A particle in a floor plan of ten rectangles

· · A B
C D E ·
F · G H
I · · J

The columns are 1, 2, 4 and 2 wide, and the rows, from the top, 2, 2, 4 and 1 high. Bound the lowest eigenvalue λ of the continuum −∇² in the lettered region, with ψ = 0 on its walls. Where is the coarse lower bound's slack?

Bounds are rounded outwards (lower ones down, upper ones up). Gaps come from the printed bounds.

Enlarging the region lowers λ, so the enclosing 9×9 box gives λ ≥ π²(1/81 + 1/81) ≥ 0.2436. Rounding it into a disc of the same area 57 also lowers it (Faber–Krahn), so λ ≥ 2.4048²π/57 ≥ 0.3187. Along a wall-to-wall chord of length ℓ, the kinetic energy is at least π²/ℓ² per unit probability. Summed over the axis-parallel chords through a point, 1/ℓ² is 1/64 + 1/49 = 113/3136 in E; 1/49 + 1/49 = 2/49 in C; 1/64 + 1/36 = 25/576 in A and G; 1/36 + 1/25 = 61/900 in H; 1/49 + 1/4 = 53/196 in D; 1/36 + 1/4 = 5/18 in B; and no less in F, I and J. So λ ≥ 113π²/3136 ≥ 0.3556.

The inscribed 4×8 rectangle AEG gives λ ≤ 5π²/64 ≤ 0.7711. A better trial state mixes the normalized ground states of three rectangles, each extended by zero: u₁ on AEG (4×8, level 0.7711), u₂ on GH (6×4, level 0.8911) and u₃ on CDE (7×2, level 2.669). Where they overlap, (∫uᵢuⱼ, ∫∇uᵢ·∇uⱼ) is (0.486, 0.209) for u₁u₂; (0.403, 0.144) for u₁u₃. These are rounded to the safe side, and ψ = 10u₁ + 6u₂ + u₃ has ∫ψ² ≥ 203.38 and ∫|∇ψ|² ≤ 139.8186, so λ ≤ 0.6875.

Hersch's method gives each shared edge its own number p, and adds p∫ψ² over that edge to the energy on one side and −p∫ψ² on the other, which changes nothing in total. Each rectangle then separates into intervals with these Robin coefficients at their ends (∞ at walls), and λ is at least the lowest rectangle's level. The table gives each interval's two coefficients and its ground state, with rounded constants and coordinates measured within the rectangle, and adds up the exact levels, each rounded down.

rectangle | x ends: ground state | y ends: ground state | level ≥
A | (∞, 1.4): sin(0.673x) | (−0.44, ∞): sin(0.296(2−y)) | 0.453 + 0.087 = 0.540
B | (−1.4, ∞): sinh(1.39(2−x)) | (∞, ∞): sin(πy/2) | −1.930 + 2.467 = 0.537
C | (∞, −1.4): sinh(1.14x) | (3.05, ∞): sin(1.36(2−y)) | −1.301 + 1.852 = 0.551
D | (1.4, −1.39): sinh(1.39x + 2.8) | (∞, ∞): sin(πy/2) | −1.932 + 2.467 = 0.535
E | (1.39, ∞): sin(0.673(4−x)) | (−0.13, 0.44): sin(0.284(2−y) + 0.57) | 0.452 + 0.080 = 0.532
F | (∞, ∞): sin(πx) | (3.06, −3.05): sinh(3.05y + 3.2) | 9.869 − 9.303 = 0.566
G | (∞, 0.45): sin(0.562x) | (∞, 0.13): sin(0.461y) | 0.315 + 0.212 = 0.527
H | (−0.45, ∞): sin(0.271(2−x)) | (1.57, ∞): sin(0.683(4−y)) | 0.073 + 0.466 = 0.539
I | (∞, ∞): sin(πx) | (∞, −3.06): sinh(3.05y) | 9.869 − 9.280 = 0.589
J | (∞, ∞): sin(πx/2) | (∞, −1.57): sinh(1.38y) | 2.467 − 1.918 = 0.549

Hence λ ≥ 0.527, set by G. Subdividing tightens this. Each row below uses the optimal p on its grid for the lower bound, and Rayleigh–Ritz with piecewise biquadratic functions for the upper one. Graded parts grow as 1:3:5:… from both ends.

parts per side | numbers p | functions | lower | upper | gap/upper | time
1 | 9 | 19 | 0.531 | 0.624 | 15% | 5 ms
2 equal | 58 | 117 | 0.562 | 0.614 | 8.5% | 30 ms
4 equal | 276 | 553 | 0.583 | 0.608 | 4.1% | 50 ms
8 equal | 1192 | 2385 | 0.594 | 0.606 | 2.0% | 90 ms
8 graded | 1192 | 2385 | 0.5994 | 0.6046 | 0.86% | 0.2 s
16 graded | 4944 | 9889 | 0.6028 | 0.6044 | 0.26% | 0.4 s

The certificate's 0.527 closes 69% of the gap between the chords' 0.3556 and the upper bound 0.6044.

With undivided rectangles, the best p makes all 10 levels equal, and their Lagrange multipliers act as probabilities. On the best trial state the 10 inequalities have a total slack of 0.6044 − 0.531 ≈ 0.073. The shares, uncertified, are:

rectangle | multiplier | trial probability | slack
G | 54.4% | 60.3% | 52.5%
E | 29.8% | 27.4% | 26.9%
H | 9.3% | 7.0% | 13.0%
A | 5.3% | 4.9% | 5.6%
D | 0.9% | 0.3% | 1.2%
the other five together | 0.3% | 0.1% | 0.8%